Cutting cyclooctatetraene into fragments: lower bounds in the Hubbard model

The molecule is C₈H₈, with the SMILES C1=CC=CC=CC=C1. Its eight carbons, numbered in that order, have one π orbital each, and the eight bonds are 1–2–…–8 and 1–8. The Hamiltonian is H = −t Σ hᵢⱼ + U Σ nᵢ↑nᵢ↓, where hᵢⱼ = Σσ (c†ᵢσ cⱼσ + h.c.) hops along a bond. Here t = 1 and U = 12, so energies are in units of t.

We bound E₀, the lowest energy of this finite lattice model with eight π electrons, using interacting pieces of at most four atoms.

Bounds are rounded outwards (lower ones down, upper ones up). Gaps and percentages come from the printed numbers.

From above, the best determinant found, which breaks spin symmetry with |n↑ − n↓| up to 0.97, gives −1.324 and a Lanczos vector of spin 0 over 4900 determinants gives E₀ ≤ −1.834, with a hopping energy of −3.57. For a lower bound, put xᵢ = nᵢ − 1 and qᵢ = xᵢ²/2. Since Σxᵢ = 0, the on-site terms equal 12Σqᵢ. If H is cut into pieces, E₀ is at least the sum of their lowest eigenvalues, each taken over all electron numbers N and spins S (Anderson's bound).

Start with the stars (an atom and its neighbours). Each term is shared equally among those of the eight pieces that contain it. Like pieces share a row.

piece | how many | N, S | energy ≥
−(1/2)(h₁₂ + h₂₃) + 4(q₁ + q₂ + q₃) | 8 | 3, 1/2 | −0.35386

So E₀ ≥ −8×0.35386 = −2.83088. The pieces' ground states disagree: ⟨q₁⟩ is 0.020 in {1, 2, 3} but 0.038 in {1, 2, 8} (the symmetry-averaged trial state has 0.018). Moving a little of a term to the piece where it contributes the higher energy raises the sum.

The next table tunes the shares, then adds a free-electron piece that spans the whole graph (its minimum is −Σ|one-electron levels|), and then lets overlapping pieces trade terms Sᵢ·Sⱼ, xᵢxⱼ and longer hops that cancel in the sum.

pieces | how many | atoms in each | equal | tuned | free piece | trades | gap/hopping energy | seconds
bonds | 8 | 2 | −4.845 | −4.845 | −4.845 | −4.845 | 84% | 0.2
stars | 8 | 3 | −2.831 | −2.216 | −2.216 | −2.216 | 11% | 0.3
connected sets of four | 8 | 4 | −2.679 | −2.015 | −2.015 | −2.015 | 5.1% | 0.5

For the connected sets of four, the three steps remove 79%, 0% and 0% of the equal shares' gap.

Here is a whole certificate on the connected sets of four, with the shares from the column “tuned” rounded. Copies are images under the symmetries of H. A piece's slack is its mean in the symmetry-averaged trial state less its bound.

piece | copies | N, S | energy ≥ | slack
−0.25(h₁₂ + h₃₄) − 0.5h₂₃ + 0.15(q₁ + q₄) + 5.85(q₂ + q₃) | 8 | 4, 0 | −0.252 | 0.023

So E₀ ≥ −8×0.252 = −2.016. The best entry in the table of all the cuts gives −2.015 ≤ E₀ ≤ −1.834.